Which occupied and virtual blocks of T1 and T2 matter: 10 electrons in 8 orbitals of the molecule N[SiH]=O with its H4–N–Si–O dihedral at 60°

The molecule H₃NOSi (SMILES N[SiH]=O), turned about its N–Si bond so that the dihedral H4–N–Si–O is 60° (from 180°). Bond lengths in Å: Si–O 1.51; N–H5 1.01. We keep 10 electrons in 8 localized RHF/def2-SVP orbitals, and freeze the other 22. Filled in the mean field: 1 = σ(Si–O), 2 = σ(N–H5), 3 = p(N), 4 = p(O), 5 = π(Si–O). Empty: 6 = π*(Si–O), 7 = σ*(Si–O), 8 = σ*(N–H5).

H = Σ h_pq E_pq + ½ Σ (pq|rs)(E_pq E_rs − δ_qr E_ps), where E_pq = a_p†a_q + b_p†b_q, and a and b annihilate up and down electrons. Our bounds are for this finite model, defined by these rounded integrals, with h_pq = h_qp, (pq|rs) = (qp|rs) = (rs|pq) and all others zero. Repulsion integrals under 10 were replaced by their mean field. All energies are in millihartree.
h11 = −5088, h22 = −3675, h33 = −3300, h44 = −4222, h55 = −4089, h66 = −3024, h77 = −3146, h88 = −2581, h12 = 11, h13 = −10, h14 = −65, h17 = 577, h18 = −10, h23 = 2, h24 = 2, h25 = −4, h26 = −93, h27 = −61, h28 = −387, h34 = −17, h35 = −6, h36 = −54, h37 = 36, h47 = −21, h56 = 543, h67 = 29, h68 = −18, h78 = −16
(11|11) = 843, (11|22) = 185, (11|33) = 218, (11|44) = 656, (11|55) = 627, (11|66) = 405, (11|77) = 539, (11|88) = 178, (22|22) = 762, (22|33) = 533, (22|44) = 169, (22|55) = 171, (22|66) = 237, (22|77) = 221, (22|88) = 677, (33|33) = 603, (33|44) = 197, (33|55) = 199, (33|66) = 266, (33|77) = 253, (33|88) = 494, (44|44) = 683, (44|55) = 583, (44|66) = 361, (44|77) = 454, (44|88) = 163, (55|55) = 606, (55|66) = 380, (55|77) = 442, (55|88) = 165, (66|66) = 370, (66|77) = 356, (66|88) = 225, (77|77) = 419, (77|88) = 210, (88|88) = 669
(14|14) = 92, (15|15) = 89, (16|16) = 17, (17|17) = 108, (23|23) = 45, (28|28) = 163, (36|36) = 14, (37|37) = 16, (38|38) = 22, (45|45) = 29, (47|47) = 26, (56|56) = 93, (57|57) = 28, (67|67) = 27
(11|13) = −12, (11|17) = −156, (11|18) = 10, (11|28) = 21, (11|36) = −19, (11|37) = 25, (11|56) = −122, (11|78) = −11, (22|14) = 11, (22|17) = 13, (22|25) = 12, (22|26) = 47, (22|27) = 29, (22|28) = 52, (22|36) = 52, (22|37) = −58, (22|56) = 23, (22|67) = −10, (22|68) = 15, (22|78) = 14, (33|14) = 15, (33|17) = 15, (33|26) = 23, (33|27) = 16, (33|28) = 125, (33|36) = 56, (33|37) = −60, (33|47) = 11, (33|56) = 25, (33|67) = −14, (33|68) = 15, (33|78) = 13, (44|17) = −133, (44|28) = 18, (44|35) = 10, (44|36) = −16, (44|37) = 20, (44|56) = −142, (55|17) = −113, (55|28) = 17, (55|36) = −18, (55|37) = 19, (55|56) = −140, (66|17) = −18, (66|28) = 30, (66|36) = −14, (66|37) = 10, (66|56) = −13, (77|17) = −63, (77|28) = 28, (77|36) = −11, (77|37) = 15, (77|56) = −48, (88|14) = 10, (88|17) = 12, (88|25) = 10, (88|26) = 40, (88|27) = 25, (88|28) = 11, (88|36) = 47, (88|37) = −53, (88|56) = 21, (88|68) = 12, (88|78) = 12
(14|47) = −17, (15|16) = −19, (15|67) = 37, (16|57) = 19, (17|56) = 75, (23|27) = −10, (23|38) = 25, (28|36) = 20, (28|37) = −22, (28|68) = 16, (28|78) = 10, (36|37) = −14, (45|46) = −12

We want the energy E of the lowest singlet to within 0.7, using only some blocks of the three-index conditions. A block takes each factor from one class of the mean field's orbitals: occupied (o), {1,2,3,4,5}; virtual (v), {6,7,8}. The variational 2-RDM (two-electron reduced density matrix) lower bound, or bootstrap, is a semidefinite program. Its unknowns are the one- and two-body moments (expectation values), and it minimizes ⟨H⟩ under conditions that the true state meets. The moments that it finds, the minimizer, need not be those of any state. They can be taken real, and averaged over spin rotations. We start with the sum rules ⟨N⟩ = 10, ⟨E_pq N⟩ = 10⟨E_pq⟩ and ⟨S²⟩ = 0, and with ⟨O†O⟩ ≥ 0 for every O that removes two electrons (the P condition), adds two (Q) or moves one (G). At each step we try further conditions, shortlist them, and from that list keep the cheapest that meets the target, or else the cheapest that gains at least three quarters as much as the best. A new block can be a matrix of its own, or share one with other blocks, which adds the entries between them. If it joins the last matrix that we kept, we count only the rise in cost.

For orbital 1, say, α1 = a1†a1, β1 = b1†b1, α1′ = 1 − α1, n1 = E11, m1 = 2 − n1, S1 is its spin, and z1 and d1 project on zero and double occupation. A configuration lists the number of electrons in each orbital. The upper bound comes from a truncated configuration-interaction (CI) trial state, here multireference CISD (up to two electrons moved from 22222000 or 22220200), at −23652.18. Its main configurations, with their weights rounded down, are 22222000 96.5%, 22220200 1.4%, 20222002 0.66%, 12221110 0.56%, 22221100 0.36%, 02222020 0.15%. We build several such states with the help of full CI, which is affordable here, and pick one with a small error. Full CI also guides the search, by showing how much is left to gain. Numbers are computed in floating point unless they are called proved. Proved bounds are rounded outwards. Unproved energies and gains can be off by 1 in their last digit, as we round them so that they add up. Working uses the printed numbers, an expectation value given without working uses the unrounded moments, and a 0 may be a small number rounded.

Step 1. P, Q and G give −23655.12, which leaves a gap of 2.94. We show a few of the moments, rounded, in units of 10⁻⁴. We mostly pick ones that differ a lot from the trial state's, or that a test below depends on.
moment | meaning | trial state | minimizer
m1n7 | holes in σ(Si–O) times electrons in σ*(Si–O) | 123 | 154
m2m5 | holes in σ(N–H5) times holes in π(Si–O) | 4 | 112
m2n6 | holes in σ(N–H5) times electrons in π*(Si–O) | 10 | 119
m2n8 | holes in σ(N–H5) times electrons in σ*(N–H5) | 281 | 304
m3n8 | holes in p(N) times electrons in σ*(N–H5) | 17 | 62
n6n7 | electrons in π*(Si–O) times electrons in σ*(Si–O) | 67 | 154
E71² | a pair from σ(Si–O) to σ*(Si–O) | −787 | −917
Against the trial state, the minimizer changes the terms of H that move no electrons by +4.53. Among the others, it saves most on moving a pair from σ(Si–O) to σ*(Si–O) (−1.40), then a pair from σ(N–H5) to σ*(N–H5) (−0.90), then a pair from π(Si–O) to π*(Si–O) (−0.84).
With K = n6 + n7 + n8 electrons excited, ⟨K(K − 1)⟩/⟨K⟩ would be 1 for double excitations alone. It is 0.97 in the trial state and 1.75 in the minimizer, whose excitations come in larger bunches.

To find the numbered tests, we scan thousands of simple three-index inequalities at the minimizer, and pick a few that it breaks, favouring short ones with a large estimated gain.

Erdahl's T2 condition is ⟨O†O + OO†⟩ ≥ 0 for any sum O of products of a creator followed by two annihilators. The three-body terms cancel.
(1) This tests the amplitude for moving two electrons from π(Si–O) and π*(Si–O) to σ(Si–O) and σ*(Si–O) with the T2 operators u = b6†a1a7 and v = b1†a1a5, writing (u,v) for ⟨u†v + vu†⟩.
(u,u) = ⟨α1β6′α7 + α1′β6α7′⟩ = ⟨½ n7 + ¼ m1n6 − ¼ m1n7 − ¼ n6n7 + ⅓ S1·S6 + ⅓ S1·S7 + ⅓ S6·S7⟩ = ½(136) + ¼(84) − ¼(154) − ¼(154) + ⅓(11) + ⅓(−36) + ⅓(−26) = −5, which is already impossible
(v,v) = ⟨α1β1′α5 + α1′β1α5′⟩ = ⟨½ m1 − z1 + ⅔ S1·S5⟩ = ½(103) − 22 + ⅔(−25) ≈ 12.8
(u,v) = ⟨−a7†b1†b6a5⟩ = ⟨−⅙ E15E76 − ⅓ E75E16⟩ = −⅙(−27) − ⅓(−17) ≈ 10.2
For O = 2u − v, (O,O) = 4(−5) + 12.8 − 4(10.2) = −48, which is impossible. The trial state gives 32.

T1 is like T2, but for products of three annihilators.
(2) This tests the spins and occupations of σ(N–H5), p(N) and σ*(N–H5) with the T1 operators u = a2a3b8 and v = b2a3a8.
(u,u) = ⟨α2α3β8 + α2′α3′β8′⟩ = ⟨½ n8 + ¼ m2m3 − ¼ m2n8 − ¼ m3n8 + ⅓ S2·S3 − ⅓ S2·S8 − ⅓ S3·S8⟩ = ½(171) + ¼(20) − ¼(304) − ¼(62) + ⅓(1) − ⅓(−10) − ⅓(−1) = 3
(v,v) = ⟨β2α3α8 + β2′α3′α8′⟩ = ⟨½ n8 + ¼ m2m3 − ¼ m2n8 − ¼ m3n8 − ⅓ S2·S3 − ⅓ S2·S8 + ⅓ S3·S8⟩ = ½(171) + ¼(20) − ¼(304) − ¼(62) − ⅓(1) − ⅓(−10) + ⅓(−1) ≈ 1.7
(u,v) = ⟨−a2†b8†b2a8⟩ = ⟨⅔ S2·S8⟩ = ⅔(−10) ≈ −6.7
For O = u + v, (O,O) = 3 + 1.7 + 2(−6.7) = −8.7, which is impossible. The trial state gives 0.6.

A condition's cost is its number of Lagrange multipliers: one for an equation or inequality, and r(r + 1)/2 for each spin block with r rows, which makes 6304 for P, Q and G. Its least eigenvalue is that of its matrix at the current minimizer, in the moments' units, with a row for each distinct product of operators. Its gain is the rise in the bound when we add it and solve again.
condition | cost | least eigenvalue | gain
T1 on ooo | 875 | 9700 | 0.00
T1 on oov | 3315 | −15 | 0.39
T1 on ovv | 1155 | −8.7 | 0.02
T1 on vvv | 37 | 9686 | 0.00
T2 on o†oo | 9150 | −11 | 0.06
T2 on o†ov | 14175 | −14 | 0.41
T2 on o†vv | 1155 | 9675 | 0.00
T2 on v†oo | 3315 | 9685 | 0.00
T2 on v†ov | 5130 | −14 | 0.32
T2 on v†vv | 423 | −4.6 | 0.00
We keep T1 on oov, and the gap falls to 2.55.

Step 2.
moment | meaning | trial state | minimizer
m2m5 | holes in σ(N–H5) times holes in π(Si–O) | 4 | 121
m2n6 | holes in σ(N–H5) times electrons in π*(Si–O) | 10 | 122
n7n8 | electrons in σ*(Si–O) times electrons in σ*(N–H5) | 5 | 97
S7·S8 | spin correlation of σ*(Si–O) and σ*(N–H5) | 0 | 12
E71² | a pair from σ(Si–O) to σ*(Si–O) | −787 | −884
⟨K(K − 1)⟩/⟨K⟩ is 1.66, against 0.97 in the trial state.

(3) This tests the spins and occupations of σ(N–H5), σ*(Si–O) and σ*(N–H5) with the T2 operators u = E78a2 and v = E72a8.
(u,u) = ⟨n8 + ½ m2n7 − ½ m2n8 − ½ n7n8 − 2 S7·S8⟩ = 172 + ½(77) − ½(304) − ½(97) − 2(12) = −14, which is already impossible
(v,v) = ⟨n8 + ½ m2n7 − ½ m2n8 − ½ n7n8 − 2 S2·S7⟩ = 172 + ½(77) − ½(304) − ½(97) − 2(−2) = 14
(u,v) = ⟨−½ n8 − ¼ m2n7 + ¼ m2n8 + ¼ n7n8 + S2·S7 − S2·S8 + S7·S8⟩ = −½(172) − ¼(77) + ¼(304) + ¼(97) + (−2) − (−9) + 12 = 14
For O = 3u − v, (O,O) = 9(−14) + 14 − 6(14) = −196, which is impossible. The trial state gives 72.

(4) This tests a diagonal element of T1 on σ(N–H5), π*(Si–O) and σ*(N–H5), with u = a2a6a8.
(u,u) = ⟨α2α6α8 + α2′α6′α8′⟩ = ⟨½ m2 − ¼ m2n6 − ¼ m2n8 + ¼ n6n8 + ⅓ S2·S6 + ⅓ S2·S8 + ⅓ S6·S8⟩ = ½(159) − ¼(122) − ¼(304) + ¼(112) + ⅓(−9) + ⅓(−9) + ⅓(−1) ≈ −5.3, which is impossible. The trial state gives 0.

From here on we list a block on its own only if its least eigenvalue is negative, and among the six lowest for single blocks. We try only a few shared matrices: up to five that add a block to the last matrix that we kept and, from step 3, up to two that pair new blocks of the other type, T1 or T2. Where there are more to choose from, we compare their least eigenvalues, and favour low ones. We solve with 12 conditions, and list 8.
condition | cost | least eigenvalue | gain
T1 on ovv | 1155 | −9.7 | 0.07
T2 on o†oo | 9150 | −3.5 | 0.01
T2 on o†ov | 14175 | −10 | 0.24
T2 on v†ov | 5130 | −11 | 0.16
T2 on v†vv | 423 | −12 | 0.00
T1 on oov and ooo in one matrix | 4175 | −4.8 | 0.05
T1 on oov and ovv in one matrix | 4980 | −17 | 0.31
T1 on oov and vvv in one matrix | 667 | −0.79 | 0.01
The last addition has raised the gain of T1 on ovv from 0.02 to 0.07. We keep T1 on oov and ovv in one matrix, and the gap falls to 2.24.

Step 3. The unit is now 10⁻⁵.
moment | meaning | trial state | minimizer
m5n8 | holes in π(Si–O) times electrons in σ*(N–H5) | 52 | 1145
n6n8 | electrons in π*(Si–O) times electrons in σ*(N–H5) | 105 | 1226
n7n8 | electrons in σ*(Si–O) times electrons in σ*(N–H5) | 48 | 882
S1·S5 | spin correlation of σ(Si–O) and π(Si–O) | −188 | −266
E61E75 | electrons from σ(Si–O) to π*(Si–O) and from π(Si–O) to σ*(Si–O) | 2527 | 1396
⟨K(K − 1)⟩/⟨K⟩ is 1.62, against 0.97 in the trial state.

(5) This tests the spins and occupations of σ(Si–O), π(Si–O) and σ*(Si–O) with the T2 operators u = b1†a1a5, v = b7†a5a7 and w = b5†a1a7.
(u,u) = ⟨α1β1′α5 + α1′β1α5′⟩ = ⟨½ m1 − z1 + ⅔ S1·S5⟩ = ½(997) − 186 + ⅔(−266) ≈ 135
(v,v) = ⟨α5α7β7′ + α5′α7′β7⟩ = ⟨½ n7 − d7 + ⅔ S5·S7⟩ = ½(1277) − 345 + ⅔(152) ≈ 395
(w,w) = ⟨α1β5′α7 + α1′β5α7′⟩ = ⟨½ m1 − ¼ m1m5 − ¼ m1n7 + ¼ m5n7 + ⅓ S1·S5 + ⅓ S1·S7 + ⅓ S5·S7⟩ = ½(997) − ¼(714) − ¼(1425) + ¼(1021) + ⅓(−266) + ⅓(−389) + ⅓(152) ≈ 51
(u,v) = ⟨a1†b7†b1a7⟩ = ⟨−⅔ S1·S7⟩ = −⅔(−389) ≈ 259
(u,w) = ⟨−a7†b1†b5a5⟩ = ⟨−½ E15E75⟩ = −½(−70) = 35
(v,w) = ⟨−a1†b7†b5a5⟩ = ⟨−½ E15E75⟩ = −½(−70) = 35
For O = 5u − 3v − w, (O,O) = 25(135) + 9(395) + 51 − 30(259) − 10(35) + 6(35) = −929, which is impossible. The trial state gives 474.

(6) This tests the spins and occupations of σ(N–H5), σ*(Si–O) and σ*(N–H5) with the T2 operators u = E72a8 and v = E78a2.
(u,u) = ⟨n8 + ½ m2n7 − ½ m2n8 − ½ n7n8 − 2 S2·S7⟩ = 1742 + ½(588) − ½(3028) − ½(882) − 2(45) = −9, which is already impossible
(v,v) = ⟨n8 + ½ m2n7 − ½ m2n8 − ½ n7n8 − 2 S7·S8⟩ = 1742 + ½(588) − ½(3028) − ½(882) − 2(35) = 11
(u,v) = ⟨−½ n8 − ¼ m2n7 + ¼ m2n8 + ¼ n7n8 + S2·S7 − S2·S8 + S7·S8⟩ = −½(1742) − ¼(588) + ¼(3028) + ¼(882) + 45 − (−94) + 35 = 133.5
For O = u − v, (O,O) = −9 + 11 − 2(133.5) = −265, which is impossible. The trial state gives 115.

We solve with 12 conditions, and list 7.
condition | cost | least eigenvalue | gain
T2 on o†oo | 9150 | −36 | 0.03
T2 on o†ov | 14175 | −95 | 0.22
T2 on v†ov | 5130 | −58 | 0.09
T1 on oov, ovv and ooo in one matrix | 6125 | −98 | 0.48
T1 on oov, ovv and vvv in one matrix | 1042 | −24 | 0.04
T2 on o†ov and v†oo in one matrix | 30990 | −185 | 0.51
T2 on o†oo and o†ov in one matrix | 45825 | −119 | 0.40
We keep T1 on oov, ovv and ooo in one matrix, and the gap falls to 1.76.

Step 4.
moment | meaning | trial state | minimizer
d7 | σ*(Si–O) doubly occupied | 236 | 335
m2m5 | holes in σ(N–H5) times holes in π(Si–O) | 43 | 1147
m5n8 | holes in π(Si–O) times electrons in σ*(N–H5) | 52 | 1193
S6·S7 | spin correlation of π*(Si–O) and σ*(Si–O) | −201 | −226
E61E75 | electrons from σ(Si–O) to π*(Si–O) and from π(Si–O) to σ*(Si–O) | 2527 | 1785
Against the trial state, the minimizer changes the terms of H that move no electrons by +3.36. Among the others, it saves most on moving two electrons from σ(Si–O) and π(Si–O) to π*(Si–O) and σ*(Si–O) (−1.02), then a pair from σ(N–H5) to σ*(N–H5) (−0.85), then a pair from p(O) to σ*(Si–O) (−0.51).
⟨K(K − 1)⟩/⟨K⟩ is 1.60, against 0.97 in the trial state.

(7) This tests the spins and occupations of σ(Si–O), π*(Si–O) and σ*(Si–O) with the T2 operators u = b7†a6a7, v = b1†a1a6 and w = b3†a3a6.
(u,u) = ⟨α6α7β7′ + α6′α7′β7⟩ = ⟨½ n7 − d7 + ⅔ S6·S7⟩ = ½(1262) − 335 + ⅔(−226) ≈ 145
(v,v) = ⟨α1β1′α6 + α1′β1α6′⟩ = ⟨½ m1 − z1 + ⅔ S1·S6⟩ = ½(987) − 181 + ⅔(164) ≈ 422
(w,w) = ⟨α3β3′α6 + α3′β3α6′⟩ = ⟨½ m3 − z3 + ⅔ S3·S6⟩ = ½(422) − 108 + ⅔(−89) ≈ 44
(u,v) = ⟨a1†b7†b1a7⟩ = ⟨−⅔ S1·S7⟩ = −⅔(−394) ≈ 263
(u,w) = ⟨a3†b7†b3a7⟩ = ⟨−⅔ S3·S7⟩ = −⅔(−43) ≈ 28.7
(v,w) = ⟨−a1†b3†b1a3⟩ = ⟨⅔ S1·S3⟩ = ⅔(27) = 18
For O = 5u − 3v − 2w, (O,O) = 25(145) + 9(422) + 4(44) − 30(263) − 20(28.7) + 12(18) = −649, which is impossible. The trial state gives 387.

We solve with 10 conditions, and list 6.
condition | cost | least eigenvalue | gain
T2 on o†oo | 9150 | −38 | 0.01
T2 on o†ov | 14175 | −56 | 0.13
T2 on v†ov | 5130 | −31 | 0.05
T1 on oov, ovv, ooo and vvv in one matrix | 1372 | −14 | 0.04
T2 on o†ov and v†oo in one matrix | 30990 | −137 | 0.30
T2 on o†vv and v†ov in one matrix | 11010 | −99 | 0.11
We keep T2 on o†ov and v†oo in one matrix, and the gap falls to 1.46.

Step 5. The unit is now 10⁻⁴.
moment | meaning | trial state | minimizer
d7 | σ*(Si–O) doubly occupied | 24 | 30
n6 | electrons in π*(Si–O) | 398 | 438
m5n8 | holes in π(Si–O) times electrons in σ*(N–H5) | 5 | 50
S1·S5 | spin correlation of σ(Si–O) and π(Si–O) | −19 | −23
E61E75 | electrons from σ(Si–O) to π*(Si–O) and from π(Si–O) to σ*(Si–O) | 253 | 201
⟨K(K − 1)⟩/⟨K⟩ is 1.23, against 0.97 in the trial state.

(8) This tests the spins and occupations of σ(Si–O), π(Si–O) and σ*(Si–O) with the T2 operators u = b1†a1a5, v = b7†a5a7 and w = b3†a3a5.
(u,u) = ⟨α1β1′α5 + α1′β1α5′⟩ = ⟨½ m1 − z1 + ⅔ S1·S5⟩ = ½(100) − 18 + ⅔(−23) ≈ 16.7
(v,v) = ⟨α5α7β7′ + α5′α7′β7⟩ = ⟨½ n7 − d7 + ⅔ S5·S7⟩ = ½(124) − 30 + ⅔(15) = 42
(w,w) = ⟨α3β3′α5 + α3′β3α5′⟩ = ⟨½ m3 − z3 + ⅔ S3·S5⟩ = ½(41) − 10 + ⅔(0) = 10.5
(u,v) = ⟨a1†b7†b1a7⟩ = ⟨−⅔ S1·S7⟩ = −⅔(−40) ≈ 26.7
(u,w) = ⟨−a1†b3†b1a3⟩ = ⟨⅔ S1·S3⟩ = ⅔(0) = 0
(v,w) = ⟨a3†b7†b3a7⟩ = ⟨−⅔ S3·S7⟩ = −⅔(−5) ≈ 3.3
For O = 6u − 4v + w, (O,O) = 36(16.7) + 16(42) + 10.5 − 48(26.7) + 12(0) − 8(3.3) = −24.3, which is impossible. The trial state gives 52.

We solve with 9 conditions, and list 6.
condition | cost | least eigenvalue | gain
T2 on o†oo | 9150 | −0.12 | 0.00
T2 on v†ov | 5130 | −0.37 | 0.00
T2 on o†ov, v†oo and o†oo in one matrix | 42525 | −5.3 | 0.35
T2 on o†ov, v†oo and o†vv in one matrix | 12855 | −2.9 | 0.13
T2 on o†ov, v†oo and v†ov in one matrix | 30105 | −4.7 | 0.29
T2 on o†ov, v†oo and v†vv in one matrix | 7443 | −4.8 | 0.33
The last addition has cut the gain of T2 on v†ov from 0.05 to 0.00. We keep T2 on o†ov, v†oo and v†vv in one matrix, and the gap falls to 1.13.

Step 6.
moment | meaning | trial state | minimizer
m2m5 | holes in σ(N–H5) times holes in π(Si–O) | 4 | 33
m5n8 | holes in π(Si–O) times electrons in σ*(N–H5) | 5 | 35
n6n8 | electrons in π*(Si–O) times electrons in σ*(N–H5) | 11 | 41
E82² | a pair from σ(N–H5) to σ*(N–H5) | −1625 | −1663
E71E65 | electrons from σ(Si–O) to σ*(Si–O) and from π(Si–O) to π*(Si–O) | −1376 | −1423
⟨K(K − 1)⟩/⟨K⟩ is 1.15, against 0.97 in the trial state.

We solve with 7 conditions, and list 4.
condition | cost | least eigenvalue | gain
T2 on o†oo | 9150 | −0.03 | 0.00
T2 on o†ov, v†oo, v†vv and o†oo in one matrix | 46350 | −3.6 | 0.29
T2 on o†ov, v†oo, v†vv and o†vv in one matrix | 14205 | −1.9 | 0.10
T2 on o†ov, v†oo, v†vv and v†ov in one matrix | 32940 | −3.2 | 0.24
We keep T2 on o†ov, v†oo, v†vv and v†ov in one matrix, and the gap falls to 0.89.

Step 7.
moment | meaning | trial state | minimizer
m5 | holes in π(Si–O) | 394 | 410
n6 | electrons in π*(Si–O) | 398 | 417
n7 | electrons in σ*(Si–O) | 115 | 126
E82² | a pair from σ(N–H5) to σ*(N–H5) | −1625 | −1662
E71E65 | electrons from σ(Si–O) to σ*(Si–O) and from π(Si–O) to π*(Si–O) | −1376 | −1428
Against the trial state, the minimizer changes the terms of H that move no electrons by +2.55. Among the others, it saves most on moving two electrons from σ(Si–O) and π(Si–O) to π*(Si–O) and σ*(Si–O) (−0.73), then a pair from σ(N–H5) to σ*(N–H5) (−0.61), then an electron from π(Si–O) to π*(Si–O) (−0.45).

We solve with 5 conditions, and list 3.
condition | cost | least eigenvalue | gain
T2 on o†oo | 9150 | 0 | 0.00
T2 on o†ov, v†oo, v†vv, v†ov and o†oo in one matrix | 59850 | −3.2 | 0.31
T2 on o†ov, v†oo, v†vv, v†ov and o†vv in one matrix | 18930 | −3.1 | 0.18
We keep T2 on o†ov, v†oo, v†vv, v†ov and o†oo in one matrix, and the gap falls to 0.58.

T2′ extends T2 by letting each of its two squares add its own single annihilators, on any of the same orbitals, to O.
These seven additions cost 145643, and meet the target. Leaving out each matrix in turn would lose 0.00 and 1.18. So T1 on oov, ovv and ooo in one matrix, the costliest that the target can spare, could now be dropped, which would save 14420 and leave a gap of 0.58. For comparison, P, Q and G would leave 1.72 with all of T1 at a cost of 15792, or 0.50 with all of T2′ at a cost of 164856.

For the conditions that we kept, the Lagrange multipliers write H as a constant plus terms with nonnegative expectation values (a sum-of-squares certificate, too long to print). Rounding them and the trial state, checking in exact arithmetic and rounding the result outwards proves −23652.77 ≤ E ≤ −23652.17.
Evaluating the certificate in the trial state shows where the remaining gap is, rounded so as to add up: 0.04 in Q, 0.03 in G and 0.51 in T2 on o†ov, v†oo, v†vv, v†ov and o†oo in one matrix. The other conditions have under 0.01 each. Full CI gives −23652.66, so 0.48 of the gap is the trial state's own error.